A one-dimensional cluster A₃BC with contact forces

The real line holds three bosons A of mass 5, one particle B of mass 2 and one particle C of mass 2. H = Σpᵢ²/2mᵢ + Σgᵢⱼδ(xᵢ − xⱼ) over ten pairs (ħ = 1), where g(AA) = −1, g(AB) = −1, g(AC) = −2 and g(BC) = 0. Is A₃BC stable, and where is the bottom E of its spectrum?

Decimal bounds, including those on the margin of stability, are rounded outwards (lower ones down, upper ones up). Percentages come from the printed bounds.

A pair of reduced mass μ has the cusp exp(−κ|x|), with κ = −μg: κ(AA) = 1 × 5/2 = 5/2, κ(AB) = 1 × 10/7 = 10/7, κ(AC) = 2 × 10/7 = 20/7 and κ(BC) = 0 × 1 = 0. So A₂ is bound at −½ × 5/2 × 1 = −5/4, AB is bound at −½ × 10/7 × 1 = −5/7 and AC is bound at −½ × 20/7 × 2 = −20/7.

Hall–Post: the internal kinetic energy is the sum of the pairs' relative ones with weights (mᵢ + mⱼ)/19, and each weight divides that pair's energy. That gives E ≥ −3 × (5/4)/(10/19) − 3 × (5/7)/(7/19) − 3 × (20/7)/(7/19) = −14193/392 ≥ −36.2067.

Barta: E is at least the least Hψ/ψ of any positive ψ. The product ψ of the ten cusps cancels every δ, and decays in each gap at the rate a = Σκ of the pairs spanning it. With vᵢ = −∂ᵢ ln ψ/mᵢ, the ten orderings up to reflection have
ordering | a | v | Hψ/ψ = −Σ½mv² | probability, rounded to sum to 1
AAABC | 65/7, 95/7, 90/7, 60/7 | −13/7, −6/7, 1/7, 15/7, 30/7 | −1640/49 | 0.0598
AAACB | 65/7, 95/7, 90/7, 30/7 | −13/7, −6/7, 1/7, 30/7, 15/7 | −1640/49 | 0.1197
AABAC | 65/7, 95/7, 85/7, 60/7 | −13/7, −6/7, 5/7, 5/7, 30/7 | −1500/49 | 0.0634
AABCA | 65/7, 95/7, 85/7, 65/7 | −13/7, −6/7, 5/7, 10/7, 13/7 | −1060/49 | 0.0585
AACAB | 65/7, 95/7, 75/7, 30/7 | −13/7, −6/7, 10/7, 9/7, 15/7 | −1040/49 | 0.1436
AACBA | 65/7, 95/7, 75/7, 65/7 | −13/7, −6/7, 10/7, 5/7, 13/7 | −1060/49 | 0.0663
ABAAC | 65/7, 75/7, 85/7, 60/7 | −13/7, −5/7, −2/7, 5/7, 30/7 | −1420/49 | 0.0802
ABACA | 65/7, 75/7, 85/7, 65/7 | −13/7, −5/7, −2/7, 10/7, 13/7 | −20 | 0.0741
ACAAB | 65/7, 85/7, 75/7, 30/7 | −13/7, −10/7, 2/7, 9/7, 15/7 | −960/49 | 0.1605
BAAAC | 30/7, 75/7, 85/7, 60/7 | −15/7, −9/7, −2/7, 5/7, 30/7 | −200/7 | 0.1739
The least value, in AAABC and AAACB, proves E ≥ −1640/49 ≥ −33.4694. The probabilities go as 1/Πa, and averaging with their unrounded values gives E ≤ −25.6155.

The v need not be a gradient. Squaring ∂ᵢ + mᵢvᵢ proves E ≥ −max Σ½mv² whenever the separation speeds of two neighbours, before and after their exchange, add up to at least −2g: 2 for AA, 2 for AB, 4 for AC and 0 for BC. The optimum rounds to this, with v reversed and negated in mirror images.
ordering | v | Σ½mv²
AAABC | −1.74, −0.74, 0.26, 1.95, 3.63 | 26.0864
AAACB | −1.74, −0.74, 0.26, 3.63, 1.95 | 26.0864
AABAC | −1.8, −0.8, 0.56, 0.87, 3.76 | 26.04345
AABCA | −1.95, −0.95, 0.51, 1.14, 2.25 | 25.97845
AACAB | −2.01, −1.01, 1.04, 1.67, 2.31 | 26.04045
AACBA | −1.99, −0.99, 1.39, 0.76, 2.12 | 26.0962
ABAAC | −1.88, −0.81, −0.17, 0.83, 3.84 | 26.0322
ABACA | −2.06, −0.89, −0.35, 1.27, 2.26 | 26.08925
ACAAB | −2.25, −1.48, 0.47, 1.47, 2.3 | 26.09115
BAAAC | −2.17, −1.24, −0.24, 0.76, 3.99 | 26.061
In BAAAC, for instance, BA has 0.93 + 1.07 = 2 with ABAAC, AA has 2 × 1 = 2 and AC has 3.23 + 0.77 = 4 with BAACA. Hence E ≥ −26.0962.

For an upper bound, let the rate in a gap depend freely on the two groups that it separates: a = 9.8 for A–A₂BC, 4.4 for B–A₃C, 7.9 for C–A₃B, 13.8 for A₂–ABC, 11.4 for AB–A₂C, 12.5 for AC–A₂B and 11.9 for BC–A₃.
ordering | probability, rounded to sum to 1 | v | Σ½mv² | contacts Σga
AAABC | 0.0717 | −1.96, −0.8, 0.38, 2, 3.95 | 31.17 | −9.8 − 13.8 − 11.9 = −35.5
AAACB | 0.1287 | −1.96, −0.8, 0.38, 3.75, 2.2 | 30.47 | −9.8 − 13.8 − 23.8 = −47.4
AABAC | 0.0683 | −1.96, −0.8, 0.65, 0.92, 3.95 | 29.35 | −9.8 − 13.8 − 12.5 − 15.8 = −51.9
AABCA | 0.0550 | −1.96, −0.8, 0.65, 1.35, 1.96 | 23.05 | −9.8 − 13.8 − 19.6 = −43.2
AACAB | 0.1344 | −1.96, −0.8, 1.2, 1.4, 2.2 | 22.38 | −9.8 − 27.6 − 22.8 − 4.4 = −64.6
AACBA | 0.0603 | −1.96, −0.8, 1.2, 0.8, 1.96 | 22.89 | −9.8 − 27.6 − 9.8 = −47.2
ABAAC | 0.0826 | −1.96, −0.8, −0.22, 0.92, 3.95 | 28.08 | −9.8 − 11.4 − 12.5 − 15.8 = −49.5
ABACA | 0.0666 | −1.96, −0.8, −0.22, 1.35, 1.96 | 21.79 | −9.8 − 11.4 − 25 − 19.6 = −65.8
ACAAB | 0.1484 | −1.96, −1.35, 0.22, 1.4, 2.2 | 21.29 | −19.6 − 25 − 11.4 − 4.4 = −60.4
BAAAC | 0.1840 | −2.2, −1.4, −0.22, 0.92, 3.95 | 27.58 | −4.4 − 11.4 − 12.5 − 15.8 = −44.1
The unrounded entries give E ≤ −25.8207, and sums of 3, 8 and 24 such functions, with identical particles told apart and then symmetrized, give −25.8512, −25.8897 and −25.9027 (3.7 s).

Against E ≤ −25.9027, relative gaps are 40% for Hall–Post, 29% for Barta and 0.62% for the unrounded v, whose bound is −26.0639 (30 ms). Uncertified, the optimum's multipliers (and the trial state) give probability 0.189 (0.182) to BAAAC, 0.134 (0.145) to ACAAB and 0.147 (0.135) to AAACB, the trial state's three likeliest orderings, while ⟨δ⟩ is 4.86 (4.94) for AA, 3.05 (3.06) for AB, 4.73 (4.63) for AC and 2.48 (2.49) for BC.

The same bound on the fragments gives thresholds of at least −20.8040 for B + A₃C, at least −11.9572 for A + A₂BC, at least −10.1203 for AB + A₂C, at least −9.7302 for C + A₃B, at least −6.3990 for AC + A₂B, −5 for BC + A₃ and at least −4.8709 for A₂ + ABC. So A₃BC is stable, by at least 5.0987, or about 20% of |E|.